A quantum Hall bilayer at total filling 2/5 of the n = 3 Landau level, with Yukawa repulsion

Spin-polarized electrons, half in each of two infinite planes, are confined to the n = 3 Landau level, at total filling ν = 2/5, with no tunnelling. Lengths are in magnetic lengths ℓ, and energies in e²/ℓ. The pair potential is v(r) = exp(−0.3r)/r, with transform v̂(k) = 2π/√(k² + 0.09). The level's form factor is F = 1 − (3/2)x + (3/8)x² − (1/48)x³, with x = k². Between the layers it is v_o = v(√(r² + d²)), for separations d = 0.2, 0.8 and 2. We bound ε, the least interaction energy per particle less the uniform mean field, in this projected model.

Bounds are rounded outwards: lower ones and their terms down, and upper ones (the trial states' energies) up. Gaps and percentages come from the printed numbers.

A particle has on average aₘ ≥ 0 partners of relative angular momentum m in its own layer, and bₘ ≥ 0 in the other. The guiding centres Rⱼ have three nonnegative structure factors s = ⟨|Σⱼσⱼ exp(ik·Rⱼ)|²⟩/N, averaged over angles. In s₊, σ = 1 and the mean density's peak is removed; in s₋, σ = ±1 by layer; and in sₓ, σ flips the layer. With [f] = ∫s f exp(−x/2) dx, x = k² and Laguerre's Lₘ(x),

aₘ = 2/5 − 2(−1)ᵐ + ([Lₘ]₊ + [Lₘ]₋)/2, bₘ = 2/5 + ([Lₘ]₊ − [Lₘ]₋)/2, [Lₘ]ₓ = (−1)ᵐ(2 − bₘ).

The last relation holds because swapping a pair's labels is, by the statistics, swapping its positions. Likewise aₘ = 0 for even m. With U_± = F²(v̂ ± v̂_o)/(8π), ε = ε₀ + ([U₊]₊ + [U₋]₋)/2, where ε₀ = −½∫(U₊ + U₋) exp(−x/2) dx = −0.26225, rounded down. Since s ≥ 0, any W ≤ U has [W] ≤ [U], and any Y ≥ 0 has [Y] ≥ 0. A certificate is a W whose moment the constraints bound from below. Interval arithmetic proves each inequality for all x > 0.

d = 0.2.
W₊ = 0.0353L₀ − 0.00005L₁ + 0.0219L₂ + 0.00045L₃ + 0.01655L₄ + 0.0059L₅ + 0.0299L₆ + 0.0053L₇ = 0.11525 − 0.3573x + 0.74135x²/2 − 0.90915x³/6 + 0.68005x⁴/24 − 0.2966x⁵/120 + 0.067x⁶/720 − 0.0053x⁷/5040 ≤ U₊
W₋ = 0.0126L₀ + 0.00005L₁ + 0.007L₂ + 0.00055L₃ + 0.00705L₄ + 0.0013L₅ + 0.0113L₆ + 0.0009L₇ = 0.04075 − 0.1245x + 0.25235x²/2 − 0.29925x³/6 + 0.21455x⁴/24 − 0.088x⁵/120 + 0.0176x⁶/720 − 0.0009x⁷/5040 ≤ U₋
Y = 0.0001L₀ − 0.0001L₁ + 0.0001L₂ − 0.0001L₃ + 0.0001L₄ = 0.0001 − 0.0002x + 0.0004x²/2 − 0.0003x³/6 + 0.0001x⁴/24 ≥ 0

x | 0.5 | 0.8 | 1 | 1.7 | 3.7 | 4.8 | 6.2 | 9.5
U₊ | 0.0704 | 0.0004 | 0.0092 | 0.1066 | 0.0479 | 0.0034 | 0.2116 | 0.9267
W₊ | 0.0120 | −0.0001 | 0.0031 | 0.0384 | 0.0179 | 0.0032 | 0.1769 | 0.8622
U₋ | 0.0054 | 0.00004 | 0.0010 | 0.0142 | 0.0092 | 0.0007 | 0.0520 | 0.2782
W₋ | 0.0043 | −0.0002 | 0.0008 | 0.0135 | 0.0090 | −0.0001 | 0.0491 | 0.2751
Y | 0.00004 | 0.00004 | 0.0001 | 0.0001 | 0.0003 | 0.0004 | 0.0008 | 0.0073

So [W₊]₊ + [W₋]₋ − [Y]ₓ = 0.2534 − 0.2305ν + 0.0228b₀ + 0.015b₂ + 0.001a₃ + 0.0096b₄ + 0.0072a₅ + 0.0046b₅ + 0.0186b₆ + 0.0062a₇ + 0.0044b₇, and ε ≥ −0.26225 + 0.08060 = −0.18165.

d = 0.8.
W₊ = 0.03115L₀ + 0.0158L₂ + 0.0027L₃ + 0.01505L₄ + 0.00705L₅ + 0.02345L₆ + 0.00435L₇ = 0.09955 − 0.3063x + 0.6278x²/2 − 0.75465x³/6 + 0.5543x⁴/24 − 0.2391x⁵/120 + 0.0539x⁶/720 − 0.00435x⁷/5040 ≤ U₊
W₋ = 0.02965L₀ + 0.0135L₂ + 0.0028L₃ + 0.01485L₄ + 0.00695L₅ + 0.02225L₆ + 0.00435L₇ = 0.09435 − 0.2935x + 0.6056x²/2 − 0.72895x³/6 + 0.5356x⁴/24 − 0.2318x⁵/120 + 0.0527x⁶/720 − 0.00435x⁷/5040 ≤ U₋
Y = 0.0002L₀ + 0.0001L₂ − 0.0001L₃ + 0.0001L₄ = 0.0003 − 0.0003x + 0.0004x²/2 − 0.0003x³/6 + 0.0001x⁴/24 ≥ 0

x | 0.5 | 0.8 | 0.9 | 2 | 3.7 | 4.5 | 5.9 | 9.7
U₊ | 0.0584 | 0.0003 | 0.0014 | 0.1010 | 0.0346 | 0.0004 | 0.0997 | 0.6394
W₊ | 0.0105 | −0.0002 | 0.0005 | 0.0468 | 0.0234 | −0.0002 | 0.0718 | 0.6184
U₋ | 0.0174 | 0.0001 | 0.0005 | 0.0527 | 0.0225 | 0.0003 | 0.0751 | 0.5427
W₋ | 0.0094 | −0.0003 | 0.0004 | 0.0464 | 0.0224 | −0.0033 | 0.0559 | 0.5400
Y | 0.0002 | 0.0002 | 0.0002 | 0.0002 | 0.0002 | 0.0002 | 0.0003 | 0.0075

So [W₊]₊ + [W₋]₋ − [Y]ₓ = 0.274 − 0.1991ν + 0.0017b₀ + 0.0024b₂ + 0.0055a₃ + 0.0003b₄ + 0.014a₅ + 0.0001b₅ + 0.0012b₆ + 0.0087a₇, and ε ≥ −0.26225 + 0.09718 = −0.16507.

d = 2.
W₊ = 0.0331L₀ + 0.015L₂ + 0.00365L₃ + 0.01605L₄ + 0.0083L₅ + 0.02385L₆ + 0.0049L₇ = 0.10485 − 0.32405x + 0.6659x²/2 − 0.79935x³/6 + 0.5868x⁴/24 − 0.2543x⁵/120 + 0.05815x⁶/720 − 0.0049x⁷/5040 ≤ U₊
W₋ = 0.0331L₀ + 0.0149L₂ + 0.00365L₃ + 0.01605L₄ + 0.0083L₅ + 0.02385L₆ + 0.0049L₇ = 0.10475 − 0.32385x + 0.6658x²/2 − 0.79935x³/6 + 0.5868x⁴/24 − 0.2543x⁵/120 + 0.05815x⁶/720 − 0.0049x⁷/5040 ≤ U₋
Y = 0.0001L₀ ≥ 0

x | 0.5 | 0.8 | 0.9 | 1.5 | 2 | 4.1 | 7.1 | 9.8
U₊ | 0.04603 | 0.00026 | 0.00108 | 0.04864 | 0.08112 | 0.00988 | 0.3026 | 0.5835
W₊ | 0.01087 | −0.00017 | 0.00061 | 0.02687 | 0.05118 | 0.00964 | 0.2640 | 0.5825
U₋ | 0.02973 | 0.00019 | 0.00082 | 0.04141 | 0.07259 | 0.00956 | 0.2998 | 0.5814
W₋ | 0.01086 | −0.00014 | 0.00065 | 0.02695 | 0.05128 | 0.00952 | 0.2628 | 0.5795
Y | 0.00010 | 0.00010 | 0.00010 | 0.00010 | 0.00010 | 0.00010 | 0.00010 | 0.00010

So [W₊]₊ + [W₋]₋ − [Y]ₓ = 0.2842 − 0.2097ν + 0.0001b₀ + 0.0001b₂ + 0.0073a₃ + 0.0166a₅ + 0.0098a₇, and ε ≥ −0.26225 + 0.10016 = −0.16209.

Upper bounds come from Hartree–Fock states. In a coherent one every electron is in the layers' even superposition, and in a staggered one each layer has its own shifted copy of the pattern.

State | d = 0.2 | d = 0.8 | d = 2
coherent uniform occupation | −0.0901 | −0.0730 | −0.0626
coherent stripes | −0.1529 (period 7.1) | −0.1284 (period 7.1) | −0.1077 (period 7.1)
coherent triangular Wigner crystal | −0.1329 | −0.1139 | −0.0969
coherent triangular crystal of 2-particle bubbles | −0.1357 | −0.1155 | −0.0982
coherent triangular crystal of 3-particle bubbles | −0.1516 | −0.1277 | −0.1073
coherent triangular crystal of 4-particle bubbles | −0.1540 | −0.1294 | −0.1087
coherent triangular crystal of 5-particle bubbles | −0.1465 | −0.1229 | −0.1038
staggered stripes | −0.1499 (period 14.3) | −0.1220 (period 6.7) | −0.1226 (period 6.9)
staggered triangular Wigner crystal | −0.1251 | −0.1203 | −0.1169
staggered square Wigner crystal | −0.1214 | −0.1203 | −0.1190
staggered square crystal of 2-particle bubbles | −0.1326 | −0.1326 | −0.1321

Optimized lower bounds follow, first from the pair constraints up to a given m, and last with one group of them left out.

Constraints | d = 0.2 | d = 0.8 | d = 2 | Time
s ≥ 0 alone | −0.2623 | −0.2623 | −0.2623 | –
m ≤ 1 | −0.2623 | −0.2623 | −0.2623 | 0.07 s
m ≤ 3 | −0.2623 | −0.2623 | −0.2623 | 0.09 s
m ≤ 5 | −0.2623 | −0.2623 | −0.2623 | 0.1 s
m ≤ 7 | −0.1807 | −0.1641 | −0.1618 | 0.2 s
m ≤ 11 | −0.1794 | −0.1588 | −0.1522 | 0.4 s
m ≤ 15 | −0.1792 | −0.1585 | −0.1520 | 0.5 s
m ≤ 19 | −0.1792 | −0.1583 | −0.1519 | 1 s
m ≤ 19 without the statistics' zeros | −0.1793 | −0.1583 | −0.1521 | –
m ≤ 18 without aₘ ≥ 0 | −0.1876 | −0.1791 | −0.1788 | –
m ≤ 19 without bₘ ≥ 0 | −0.2070 | −0.1614 | −0.1523 | –
m ≤ 19 without sₓ ≥ 0 | −0.1792 | −0.1583 | −0.1519 | –

With gaps relative to the best trial energy:
At d = 0.2, −0.1792 ≤ ε ≤ −0.1540 (16%).
At d = 0.8, −0.1583 ≤ ε ≤ −0.1326 (19%).
At d = 2, −0.1519 ≤ ε ≤ −0.1321 (15%).

The first amplitudes at the relaxations' optima are uncertified, and 0 means under 0.0005.

m | 0 | 1 | 2 | 3 | 4 | 5 | 6 | 7
pseudopotential Vₘ in a layer | 0.258 | 0.145 | 0.160 | 0.122 | 0.137 | 0.109 | 0.131 | 0.0814
d = 0.2, Vₘ across | 0.229 | 0.143 | 0.144 | 0.119 | 0.121 | 0.106 | 0.107 | 0.0788
d = 0.2, aₘ | 0 | 0.54 | 0 | 0 | 0 | 0 | 0 | 0
d = 0.2, bₘ | 0 | 1.44 | 0 | 0.94 | 0 | 0 | 0 | 0
d = 0.8, Vₘ across | 0.166 | 0.124 | 0.112 | 0.0997 | 0.0922 | 0.0836 | 0.0749 | 0.0638
d = 0.8, aₘ | 0 | 0.62 | 0 | 0 | 0 | 0 | 0 | 0
d = 0.8, bₘ | 0 | 1.01 | 0 | 1.55 | 0 | 0 | 0 | 0
d = 2, Vₘ across | 0.0931 | 0.0794 | 0.0706 | 0.0636 | 0.0575 | 0.0518 | 0.0464 | 0.0413
d = 2, aₘ | 0 | 0.65 | 0 | 0 | 0 | 0 | 0 | 0
d = 2, bₘ | 0 | 1.36 | 0 | 0 | 1.00 | 0 | 0 | 0